Barta's bound for the XXZ model on an 11-site fragment of the face-centred cubic lattice

For 11 spins 1/2, H = Σ (−SᵢˣSⱼˣ − SᵢʸSⱼʸ − 0.5 SᵢᶻSⱼᶻ) over 21 bonds: the path 7–8–…–11, 1–2, 1–4, 1–5, 1–6, 2–3, 2–5, 2–6, 3–6, 4–5, 4–7, 4–8, 5–6, 5–8, 7–9, 7–10, 8–10, 9–11. Bound the lowest energy E with total Sᶻ = 1/2, and the step from E to the lowest energy with Sᶻ = 3/2.

Bounds are rounded outwards (lower ones down, upper ones up) unless marked “about”, and the stars' minima are rounded down. Errors and the step's range come from the printed bounds.

Every exchange element is −1/2, though the graph has odd loops, so E ≥ min Hψ/ψ for any ψ > 0 on the 462 configurations with 5 spins down. If a counts antiparallel bonds, ψ = 1 has Hψ/ψ = −2.625 − 0.25a. As a is at most 16 and averages 21×2×5×6/(11×10) = 126/11, −6.625 ≤ E ≤ −5.488.

Take ψ = tᵃ with t = 1.05. Exchanging an antiparallel bond's spins adds −½t^(the change in a) to the diagonal energy. The worst configuration at each a:
a | configurations | down spins of the worst | Hψ/ψ
16 | 1 | {2,4,6,9,10} | 1.375 − ½(4t⁻¹ + 8t⁻² + 2t⁻³ + 2t⁻⁴) ≥ −5.845
15 | 14 | {1,3,5,9,10} | 1.125 − ½(3 + 3t⁻¹ + 7t⁻² + 2t⁻³) ≥ −5.843
14 | 18 | {1,3,4,9,10} | 0.875 − ½(2t + 4 + 3t⁻¹ + 5t⁻²) ≥ −5.872
13 | 116 | {2,6,7,8,9} | 0.625 − ½(2t² + t + 5 + 3t⁻¹ + 2t⁻²) ≥ −5.839
12 | 114 | {3,4,5,8,11} | 0.375 − ½(2t² + 6t + 4) ≥ −5.878
11 | 82 | {2,3,7,8,9} | 0.125 − ½(5t² + 2t + 3 + t⁻¹) ≥ −5.658
10 | 54 | {3,4,5,7,8} | −0.125 − ½(t⁴ + 2t³ + 2t² + 3t + 2) ≥ −5.568
9 | 26 | {3,4,7,8,9} | −0.375 − ½(2t⁴ + t³ + 4t² + t + 1) ≥ −5.400
8 | 19 | {1,4,5,7,8} | −0.625 − ½(4t³ + 4t²) ≥ −5.146
7 | 10 | {3,7,8,9,10} | −0.875 − ½(t⁶ + t⁴ + t³ + 4t²) ≥ −4.937
6 | 4 | {1,2,3,6,11} | −1.125 − ½(t⁴ + 2t³ + 2t² + t) ≥ −4.518
5 | 2 | {1,2,4,5,6} | −1.375 − ½(t⁶ + t⁴ + t³ + 2t²) ≥ −4.335
3 | 2 | {1,2,3,5,6} | −1.875 − ½(t⁶ + t⁴ + t³) ≥ −3.732
So E ≥ −5.878. Raising t worsens the row a = 12, and lowering it a = 14. Numerically, those values of a hold 30% and 6.6% of the true state's weight.

For comparison, a star of d bonds with Sᶻ = m has its lowest level at −Δ/4 − ½√((d+1)²/4 + (Δ² − 1)m²) if |m| ≤ (d − 1)/2, where Δ = −0.5 is the zz coupling. Its polarized states, at Δd/4, lie higher. H is half the sum of the stars of 2, 4 and 5 bonds around every site, with the minima 0.125 − ½√(1.5² − 0.75×0.5²), 0.125 − ½√(2.5² − 0.75×0.5²) and 0.125 − 6/4, so E ≥ ½(−2×0.594 − 7×1.107 − 2×1.375) = −5.8435.

The eigenvector certifies −5.61350 ≤ E ≤ −5.61349. Barta's and Rayleigh's bounds, each optimized, with parameters counted after symmetry and errors relative to that upper end:
  tᵃ (1 parameter): −5.875 (4.7%) and −5.574 (0.70%)
  a factor per bond and site (12 parameters): −5.774 (2.9%) and −5.588 (0.45%)
  + pairs at distance 2 (18 parameters): −5.636 (0.40%) and −5.61338 (0.0020%)
  + all pairs (20 parameters): −5.627 (0.24%) and −5.61342 (0.0012%)
Rayleigh's best t is about 1.103, and at its unrounded value Barta's bound is about −6.2.

With 4 spins down, such functions give [−5.434, −5.4194]. So by them alone the step lies between −5.434 + 5.61342 = 0.17942 and −5.4194 + 5.627 = 0.2076. That sector's eigenvector certifies [−5.41950, −5.41949], and the two eigenvectors narrow the difference to [0.19399, 0.19401].